Moment hierarchy for the transverse-field Ising antiferromagnet on a six-coordinated trigonal net, J = (0.5, 1), h = 0.8

Spins 1/2 with Pauli matrices X, Y, Z sit on an infinite six-coordinated trigonal net. Its 3D cell has six sites (A1 to A6), and A2(−1,0,0) is A2 shifted by (−1,0,0) cells. Each cell's 18 bonds form two symmetry classes:
class 1, J₁ = 0.5: A1–A2, A1–A2(−1,0,0), A1–A3, A1–A3(0,1,0), A2–A3, A2–A3(1,1,0), A4–A5, A4–A5(−1,0,0), A4–A6, A4–A6(−1,−1,0), A5–A6, A5–A6(0,−1,0) (making sheets)
class 2, J₂ = 1: A1–A6, A1–A6(−1,−1,−1), A2–A5, A2–A5(0,0,−1), A3–A4, A3–A4(0,−1,−1) (making chains)
H = Σ J ZᵢZⱼ − h Σ Xᵢ counts each bond once, with h = 0.8. Bound the ground-state energy per site, e.

Bounds and proved ranges are rounded outwards (lower ends down, upper ends up). Gaps and percentages come from the printed numbers.

Let z₁, z₂ be the means of ⟨ZZ⟩ over each class and x that of ⟨X⟩ over the sites. Then e = z₁ + z₂ − 0.8 x. Squares give a first bound. Products are symmetrized, so that anticommuting strings cancel, and a string outside H is bounded by ±1.
Call A1 site 0 and A2, A3, A2(−1,0,0), A3(0,1,0), A6, A6(−1,−1,−1) sites 1 to 6, with T₁ = Z₀Z₁+Z₀Z₂+Z₀Z₃+Z₀Z₄, T₂ = Z₀Z₅+Z₀Z₆ and T₃ = X₀. For V = −2.3 − 0.3 T₁ − 0.6 T₂ + T₃,
  0 ≤ V² = 5.29 + 1.38 T₁ + 2.76 T₂ − 4.6 T₃ + 0.09 T₁² + 0.36 T₁T₂ − 0.6 T₁T₃ + 0.36 T₂² − 1.2 T₂T₃ + T₃².
On average T₁ = 4z₁, T₂ = 2z₂, T₃ = x, T₁² ≤ 12 + 4z₁, T₁T₂ ≤ 8, T₁T₃ = 0, T₂² ≤ 4, T₂T₃ = 0 and T₃² = 1, so 5.88 z₁ + 5.52 z₂ − 4.6 x ≥ −11.69.
Multiplying by 0.1701 gives e ≥ −1.98847 + R, with the remainder R = −0.00019 z₁ + 0.06105 z₂ − 0.01754 x (rounded away from zero). Since z₁ ≤ 1, z₂ ≥ −1 and x ≤ 1, R ≥ −0.07878. So e ≥ −2.0673.

Any state bounds e from above. These repeat a unit along the given cell vectors, perhaps with commuting or disjoint gates on top, so that interval arithmetic can evaluate them on the infinite lattice.
optimized unit | repeated by | e ≤
six unentangled spins | (1,0,0) (0,1,0) (0,0,1) | −1.4654
six spins with 18 commuting gates exp(−iθSᶻSᶻ), one a bond, in local axes | (1,0,0) (0,1,0) (0,0,1) | −1.4697
one 16-site and one 8-site cluster | (2,1,0) (1,2,1) (1,0,1) | −1.4688
one 16-site and one 8-site cluster joined by six 4-site gates | (2,1,0) (1,2,1) (1,0,1) | −1.4697

The matrix ⟨P†Q⟩ over any list of operators is positive semidefinite in every state. A ground state averaged over symmetries keeps its energy, so entries can be equated under translations and 12 point operations, and many vanish or coincide by spin symmetries and time reversal. Optimizing over the remaining entries, or moments, is a semidefinite program, whose dual certificate is verified in interval arithmetic. The list is centred on A1, with 1 included, and reach is the sum of an operator's sites' distances from the centre, in bonds. For example, with A1, A2, A6, A3 as sites 0 to 3, the matrix's real part includes
P \ Q | Z₀ | Z₁ | Z₂ | Z₃ | iY₀
Z₀ | 1 | z₁ | z₂ | z₁ | x
Z₁ | z₁ | 1 | ⟨Z₁Z₂⟩ | z₁ | 0
Z₂ | z₂ | ⟨Z₁Z₂⟩ | 1 | ⟨Z₂Z₃⟩ | 0
Z₃ | z₁ | z₁ | ⟨Z₂Z₃⟩ | 1 | 0
iY₀ | x | 0 | 0 | 0 | 1

rung | operators added (how many) | moments | e ≥ | relative gap to −1.4697 | uncertified z₁, z₂, x | seconds
1 | X, Y, Z to reach 1 (21); H's own bond strings to reach 1 (6) | 45 | −1.6411 | 12% | −0.45, −0.91, 0.35 | <0.1
2 | X, Y, Z to reach 2 (87); H's own bond strings to reach 4 (50) | 596 | −1.5363 | 4.5% | −0.33, −0.82, 0.48 | 0.2
3 | other Pauli strings on bonds to reach 2 (64) | 1269 | −1.4923 | 1.5% | −0.32, −0.84, 0.42 | 0.8
4 | X, Y, Z to reach 3 (249); H's own bond strings to reach 6 (172) | 4156 | −1.4887 | 1.3% | −0.32, −0.84, 0.41 | 24

Starting from rung 3's −1.4923, each group of operators is either dropped or extended by one shell, and the extensions' gains were used to choose rung 4:
operators | e ≥ if dropped | next reach (how many) | moments | e ≥ if extended
X, Y, Z | −1.5130 | 3 (249) | 2515 | −1.4901
H's own bond strings | −1.6108 | 5 (124) | 2219 | −1.4915
other Pauli strings on bonds | −1.5363 | not run | – | –
Dropping H's own bond strings costs most, 0.1185 or 524% of that rung's gap. Of the extensions that were run, that of X, Y, Z gains most, 0.0022 or 9.7% of that rung's gap.

Rung 4 raises the −2.0673 worked out above to −1.4887, with a separate certificate that isn't printed. So −1.4887 ≤ e ≤ −1.4697, which is 0.0043 to 0.0233 below the unentangled state's −1.4654. Minimizing and maximizing a mean under rung 3 and e ≤ −1.4697 bounds it too.
symmetry-averaged mean | rung 4, uncertified | best trial state | proved range
z₁ | −0.320 | −0.317 | −0.334 to −0.284
z₂ | −0.842 | −0.874 | −0.935 to −0.721
x | 0.408 | 0.348 | 0.259 to 0.557
ZZ on A1–A4 (2 steps) | 0.319 | not run | 0.171 to 0.460
ZZ on A1–A5 (2 steps) | 0.319 | not run | 0.171 to 0.461
ZZ on A1–A6(−1,0,0) (3 steps) | −0.749 | not run | −0.936 to −0.093
ZZ on A1–A1(1,1,0) (3 steps) | 0.749 | not run | not run
ZZ on A1–A1(0,0,1) (4 steps) | 0.755 | not run | not run

At other values of h, rung 3 and a state with commuting gates, its repeating unit and angles chosen afresh for each row, give these bounds, beside the rung's uncertified means:
h | e ≥ | e ≤ | relative gap | z₁ | z₂ | x | ZZ on A1–A4
0.2 | −1.3421 | −1.3416 | 0.037% | −0.33 | −0.99 | 0.09 | 0.33
0.4 | −1.3700 | −1.3668 | 0.23% | −0.33 | −0.96 | 0.19 | 0.33
0.6 | −1.4198 | −1.4093 | 0.75% | −0.33 | −0.91 | 0.31 | 0.33
1 | −1.5847 | −1.5481 | 2.4% | −0.31 | −0.77 | 0.50 | 0.31
1.2 | −1.6930 | −1.6444 | 3.0% | −0.30 | −0.71 | 0.58 | 0.29
1.6 | −1.9462 | −1.8866 | 3.2% | −0.26 | −0.58 | 0.69 | 0.25